Cf⁴⁵⁺ with a weaker or stronger exclusion principle

Cf⁴⁵⁺ (iodine-like californium) has 53 electrons and a fixed nucleus, with H = Σᵢ(−½∇ᵢ² − 98/rᵢ) + W (continuum, nonrelativistic, atomic units), where W sums 1/rᵢⱼ over 1378 pairs. Suppose that the electrons were fermions with g spin states: g = 2 is the real case, and g = 53 has the same lowest energy as bosons. Bound the lowest energy E(g) for g = 1, 2, 3, 4, 6 and 53.

Bounds on energies and on their ratios are rounded outwards (lower ones down, upper ones up). Gaps and percentages come from the printed numbers.

Without W, shell n holds gn² particles at −4802/n²:

g | shell populations | Σ 1/(2n²) | E(g) ≥
1 | 1, 4, 9, 16, 23 | 123/50 | −23626
2 | 2, 8, 18, 25 | 121/32 | −36316
3 | 3, 12, 27, 11 | 155/32 | −46520
4 | 4, 16, 33 | 35/6 | −56024
6 | 6, 24, 23 | 131/18 | −69896
53 | 53 | 53/2 | −254506

Smearing the 53 electrons to Gaussians of width s lowers their repulsion, and their difference from a screening charge (charges q shaped like exp(−r²/a²)) has a positive Coulomb energy. Dropping that square gives Onsager's inequality W ≥ Σᵢu(rᵢ) − D, with u(r) = maxₛ[Σq erf(r/√(a² + s²))/r − 1/(√(2π)s)] and D = ΣΣqq′/√(π(a² + a′²)). That leaves independent electrons, whose lowest levels we add up. This holds for every g, with g(2l + 1) places in each level of −½∇² − 98/r + u.

For g = 1, (q, a) = (1.8, 0.024), (5.4, 0.066), (15, 0.16), (30.8, 0.39) gives D ≤ 4505.32 and, per electron, the lower bounds 1s −4481.59, 2s −928.89, 2p³ −918.41, 3s −320.93, 3p³ −314.56, 3d⁵ −302.02, 4s −139.44, 4p³ −135.73, 4d⁵ −128.48, 4f⁷ −118.14, 5s −72.96, 5p³ −70.88, 5d⁵ −66.88, 5f⁷ −61.26, 5g⁷ −54.37, so E(1) ≥ −14385.84 − 4505.32 ≥ −18892. Hartree–Fock for 1s 2s 2p³ 3s 3p³ 3d⁵ 4s 4p³ 4d⁵ 4f⁷ 5s 5p³ 5d⁵ 5f⁷ 5g⁷ gives E(1) ≤ −18709.

For g = 2, (q, a) = (1.7, 0.015), (5.3, 0.041), (15.8, 0.1), (30.2, 0.26) gives D ≤ 6993.83 (the unrounded sum of self-energies near 76.9, 273, 996, 1399 and cross terms near 233, 300, 222, 874, 686, 1933) and, per electron, the lower bounds 1s² −4313.92, 2s² −822.42, 2p⁶ −801.75, 3s² −264.82, 3p⁶ −254.31, 3d¹⁰ −234.23, 4s² −114.68, 4p⁶ −109.64, 4d¹⁰ −100.20, 4f⁷ −87.60, so E(2) ≥ −21983.38 − 6993.83 ≥ −28978. Hartree–Fock for [Kr] 4d¹⁰ 4f⁷ gives E(2) ≤ −28595.

For g = 3, (q, a) = (2.4, 0.013), (9.2, 0.042), (26.7, 0.12), (14.7, 0.29) gives D ≤ 9062.90 and, per electron, the lower bounds 1s³ −4178.34, 2s³ −750.16, 2p⁹ −720.57, 3s³ −235.40, 3p⁹ −222.15, 3d¹⁵ −197.51, 4s³ −106.13, 4p⁸ −100.53, so E(3) ≥ −28061.46 − 9062.90 ≥ −37125. Hartree–Fock for 1s³ 2s³ 2p⁹ 3s³ 3p⁹ 3d¹⁵ 4s³ 4p⁸ gives E(3) ≤ −36564.

For g = 4, (q, a) = (2.9, 0.012), (11.4, 0.041), (20, 0.11), (18.7, 0.17) gives D ≤ 11290.48 and, per electron, the lower bounds 1s⁴ −4064.20, 2s⁴ −689.57, 2p¹² −653.04, 3s⁴ −209.81, 3p¹² −194.84, 3d¹⁷ −167.41, so E(4) ≥ −32874.85 − 11290.48 ≥ −44166. Hartree–Fock for 1s⁴ 2s⁴ 2p¹² 3s⁴ 3p¹² 3d¹⁷ gives E(4) ≤ −43430.

For g = 6, (q, a) = (2.3, 0.0091), (4.1, 0.019), (19.1, 0.049), (27, 0.15) gives D ≤ 13655.00 and, per electron, the lower bounds 1s⁶ −3896.44, 2s⁶ −636.14, 2p¹⁸ −587.44, 3s⁶ −200.92, 3p¹⁷ −184.54, so E(6) ≥ −42112.10 − 13655.00 ≥ −55768. Hartree–Fock for 1s⁶ 2s⁶ 2p¹⁸ 3s⁶ 3p¹⁷ gives E(6) ≤ −54774.

For g = 53, (q, a) = (6.9, 0.0064), (28.8, 0.014), (17.1, 0.027) gives D ≤ 68560.06 (the unrounded sum of self-energies near 2968, 23636, 4321 and cross terms near 14567, 4798, 18271) and, per electron, the lower bounds 1s⁵³ −2172.97, so E(53) ≥ −115167.41 − 68560.06 ≥ −183728. Hartree–Fock for 1s⁵³ gives E(53) ≤ −178109. By hand, 53 copies of exp(−ζr) with ζ = 98 − 5 × 52/16 = 81.75 give −53ζ²/2 ≤ −177101.

Each gap, split by evaluating the steps in the determinant, against its exchange and self-interaction energy X (uncertified):

g | gap | gap/upper bound's size | smearing loss | dropped square | the rest | X | gap/X
1 | 183 | 0.98% | 67 | 113 | 3 | 322 | 0.57
2 | 383 | 1.3% | 168 | 211 | 4 | 405 | 0.95
3 | 561 | 1.5% | 251 | 306 | 4 | 459 | 1.2
4 | 736 | 1.7% | 332 | 399 | 5 | 518 | 1.4
6 | 994 | 1.8% | 443 | 544 | 7 | 569 | 1.7
53 | 5619 | 3.2% | 2224 | 3354 | 41 | 1314 | 4.3

Thomas–Fermi theory would make E proportional to g^(2/3), which ratios of the bounds can test.

g | (g/2)^(2/3) | E(g)/E(2), certified | that scaling is
1 | 0.630 | 0.645 to 0.661 | too small
3 | 1.310 | 1.261 to 1.299 | too large
4 | 1.587 | 1.498 to 1.545 | too large
6 | 2.080 | 1.890 to 1.951 | too large
53 | 8.889 | 6.146 to 6.426 | too large

So the exclusion principle costs Cf⁴⁵⁺ between 149131 and 155133 hartree.